Uncertainty principles compared for a three-term power-law potential in three dimensions

(a) A particle in three dimensions has H = −∇² + V with V = 2r⁴ + 4r³ − 6/r (ħ²/2m = 1). E₀ is its lowest energy with angular momentum ℓ = 2. Find which inequalities for the kinetic energy T bound E₀, and how well.
(b) As in (a), with V = 2r⁴ + 4r³ − 10/r.
(c) As in (a), with V = 2r⁴ + 4r³ − 16/r.

Bounds are rounded outwards (lower ones down, upper ones up). Gaps and percentages come from the rounded numbers as printed.

(a) Writing ψ = r²Yf(r), with Y a spherical harmonic, makes f a radial function in 7 dimensions, with ∇²f = f″ + 6f′/r and weight r⁶.

The radial field r^q has divergence (q + 6)r^(q − 1), so Cauchy–Schwarz gives 4T⟨r^(2q)⟩ ≥ (q + 6)²⟨r^(q − 1)⟩². The power means ⟨r^k⟩^(1/k) grow with k.

Hardy, q = −1. T ≥ (25/4)⟨1/r²⟩, so H ≥ U = 2r⁴ + 4r³ − 6/r + 25/(4r²), and
  r²(U − 203/40) = 2r⁶ + 4r⁵ − 203r²/40 − 6r + 25/4 = (r − 5/6)²(2r⁴ + 22r³/3 + 65r²/6 + 324r/25 + 9) + 2r³/675 + r²/540 ≥ 0
gives E₀ ≥ 203/40 = 5.075.

Coulomb, q = 0. With s = 1/⟨1/r⟩, T ≥ 9/s², while ⟨r⁴⟩ ≥ s⁴, ⟨r³⟩ ≥ s³ and ⟨1/r⟩ = 1/s. So ⟨H⟩ ≥ F = 2s⁴ + 4s³ − 6/s + 9/s², and
  s²(F − 69/8) = 2s⁶ + 4s⁵ − 69s²/8 − 6s + 9 = (s − 11/12)²(2s⁴ + 23s³/3 + 99s²/8 + 21600s/1331 + 1296/121) + 4879s³/287496 + 277s²/15488 ≥ 0
gives E₀ ≥ 69/8 = 8.625.

Heisenberg, q = 1. With s = √⟨r²⟩, T ≥ 49/(4s²). But ⟨1/r⟩ ≥ 1/s points the wrong way for −6/r, so the minimum of 2s⁴ + 4s³ − 6/s + 49/(4s²), about 12.24, is not shown to be a bound.

Sharing T. A share α holds off the attraction, as αT − 6⟨1/r⟩ ≥ −1/α by q = 0, and the rest uses q = 1, with s = √⟨r²⟩ and T ≥ 49/(4s²). The best share is near 0.28. For α = 1/4 the rest is at least F = 2s⁴ + 4s³ + 147/(16s²), and
  s²(F − 151/10) = 2s⁶ + 4s⁵ − 151s²/10 + 147/16 = (s − 1)²(2s⁴ + 8s³ + 14s² + 20s + 23/14) + (324/35)(s − 65/72)² ≥ 0
gives E₀ ≥ −4 + 151/10 = 111/10 = 11.1.

Upper bound. The mean energy of any trial state is at least E₀. The state f = e^(−a²r²/2) has ⟨rⁿ⁺²⟩/⟨rⁿ⟩ = (n + 7)/(2a²) and ⟨r⟩ = 16/(5√π·a), and kinetic energy 7a²/2. So ⟨H⟩ = 7a²/2 + 63/(2a⁴) + 256/(5√π·a³) − 32a/(5√π), which has a minimum near a = 1.96, and a = 39/20 gives E₀ ≤ 10647/800 + 560000/257049 + 409600/(59319√π) − 312/(25√π) < 12.342.

So 11.100 ≤ E₀ ≤ 12.342, a gap of 9.2% of the kinetic energy (13.5). Numerically (uncertified) E₀ ≈ 12.3260. On the same scale the lower bounds 5.075, 8.625 and 11.100 miss it by 54%, 27% and 9.1%, and the upper by 0.12%.

(b) Hardy, q = −1. T ≥ (25/4)⟨1/r²⟩, so H ≥ U = 2r⁴ + 4r³ − 10/r + 25/(4r²), and
  r²U = 2r⁶ + 4r⁵ − 10r + 25/4 = (r − 3/4)²(2r⁴ + 7r³ + 75r²/8 + 81r/8 + 24719/3616) + (44521/14464)(r − 373/422)² ≥ 0
gives E₀ ≥ 0.

Coulomb, q = 0. With s = 1/⟨1/r⟩, T ≥ 9/s², while ⟨r⁴⟩ ≥ s⁴, ⟨r³⟩ ≥ s³ and ⟨1/r⟩ = 1/s. So ⟨H⟩ ≥ F = 2s⁴ + 4s³ − 10/s + 9/s², and
  s²(F − 4) = 2s⁶ + 4s⁵ − 4s² − 10s + 9 = (s − 5/6)²(2s⁴ + 22s³/3 + 65s²/6 + 350s/27 + 1349/648) + 8(s − 3355/3456)² + 7501/497664 ≥ 0
gives E₀ ≥ 4.

Heisenberg, q = 1. With s = √⟨r²⟩, T ≥ 49/(4s²). But ⟨1/r⟩ ≥ 1/s points the wrong way for −10/r, so the minimum of 2s⁴ + 4s³ − 10/s + 49/(4s²), about 8.105, is not shown to be a bound. Numerically it lies above E₀.

Sharing T. A share α holds off the attraction, as αT − 10⟨1/r⟩ ≥ −25/(9α) by q = 0, and the rest uses q = 1, with s = √⟨r²⟩ and T ≥ 49/(4s²). The best share is near 0.44. For α = 1/2 the rest is at least F = 2s⁴ + 4s³ + 49/(8s²), and
  s²(F − 47/4) = 2s⁶ + 4s⁵ − 47s²/4 + 49/8 = (s − 11/12)²(2s⁴ + 23s³/3 + 99s²/8 + 3509s/216 + 58421/10368) + 2(s − 5/6)² + 271s/20736 + 2035/1492992 ≥ 0
gives E₀ ≥ −50/9 + 47/4 = 223/36 > 6.194.

Upper bound. The state f = e^(−a²r²/2) has ⟨rⁿ⁺²⟩/⟨rⁿ⟩ = (n + 7)/(2a²) and ⟨r⟩ = 16/(5√π·a), and kinetic energy 7a²/2. So ⟨H⟩ = 7a²/2 + 63/(2a⁴) + 256/(5√π·a³) − 32a/(3√π), which has a minimum near a = 2.05, and a = 25/12 gives E₀ ≤ 4375/288 + 653184/390625 + 442368/(78125√π) − 200/(9√π) < 7.521.

So 6.194 ≤ E₀ ≤ 7.521, a gap of 8.9% of the kinetic energy (14.9). Numerically (uncertified) E₀ ≈ 7.4613. On the same scale the lower bounds 0.000, 4.000 and 6.194 miss it by 50%, 23% and 8.5%, and the upper by 0.40%.

(c) Hardy, q = −1. T ≥ (25/4)⟨1/r²⟩, so H ≥ U = 2r⁴ + 4r³ − 16/r + 25/(4r²), and
  r²(U + 17/2) = 2r⁶ + 4r⁵ + 17r²/2 − 16r + 25/4 = (r − 2/3)²(2r⁴ + 20r³/3 + 8r² + 208r/27 + 73565/5994) + (980/333)(r − 131/252)² ≥ 0
gives E₀ ≥ −17/2 = −8.5.

Coulomb, q = 0. With s = 1/⟨1/r⟩, T ≥ 9/s², while ⟨r⁴⟩ ≥ s⁴, ⟨r³⟩ ≥ s³ and ⟨1/r⟩ = 1/s. So ⟨H⟩ ≥ F = 2s⁴ + 4s³ − 16/s + 9/s², and
  s²(F + 19/6) = 2s⁶ + 4s⁵ + 19s²/6 − 16s + 9 = (s − 3/4)²(2s⁴ + 7s³ + 75s²/8 + 81s/8 + 61/96) + (1593/128)(s − 5/6)² ≥ 0
gives E₀ ≥ −19/6 > −3.17.

Heisenberg, q = 1. With s = √⟨r²⟩, T ≥ 49/(4s²). But ⟨1/r⟩ ≥ 1/s points the wrong way for −16/r, so the minimum of 2s⁴ + 4s³ − 16/s + 49/(4s²), about 1.561, is not shown to be a bound. Numerically it lies above E₀.

Sharing T. A share α holds off the attraction, as αT − 16⟨1/r⟩ ≥ −64/(9α) by q = 0, and the rest uses q = 1, with s = √⟨r²⟩ and T ≥ 49/(4s²). The best share is near 0.65. For α = 2/3 the rest is at least F = 2s⁴ + 4s³ + 49/(12s²), and
  s²(F − 228/25) = 2s⁶ + 4s⁵ − 228s²/25 + 49/12 = (s − 5/6)²(2s⁴ + 22s³/3 + 65s²/6 + 350s/27 + 1333/26325) + (12769/2600)(s − 2770/3051)² ≥ 0
gives E₀ ≥ −32/3 + 228/25 = −116/75 > −1.55.

Upper bound. The state f = e^(−a²r²/2) has ⟨rⁿ⁺²⟩/⟨rⁿ⟩ = (n + 7)/(2a²) and ⟨r⟩ = 16/(5√π·a), and kinetic energy 7a²/2. So ⟨H⟩ = 7a²/2 + 63/(2a⁴) + 256/(5√π·a³) − 256a/(15√π), which has a minimum near a = 2.22, and a = 7/3 gives E₀ ≤ 343/18 + 729/686 + 6912/(1715√π) − 1792/(45√π) < −0.07.

So −1.55 ≤ E₀ ≤ −0.07, a gap of 8.4% of the kinetic energy (17.7). Numerically (uncertified) E₀ ≈ −0.426. On the same scale the lower bounds −8.50, −3.17 and −1.55 miss it by 46%, 16% and 6.4%, and the upper by 2.0%.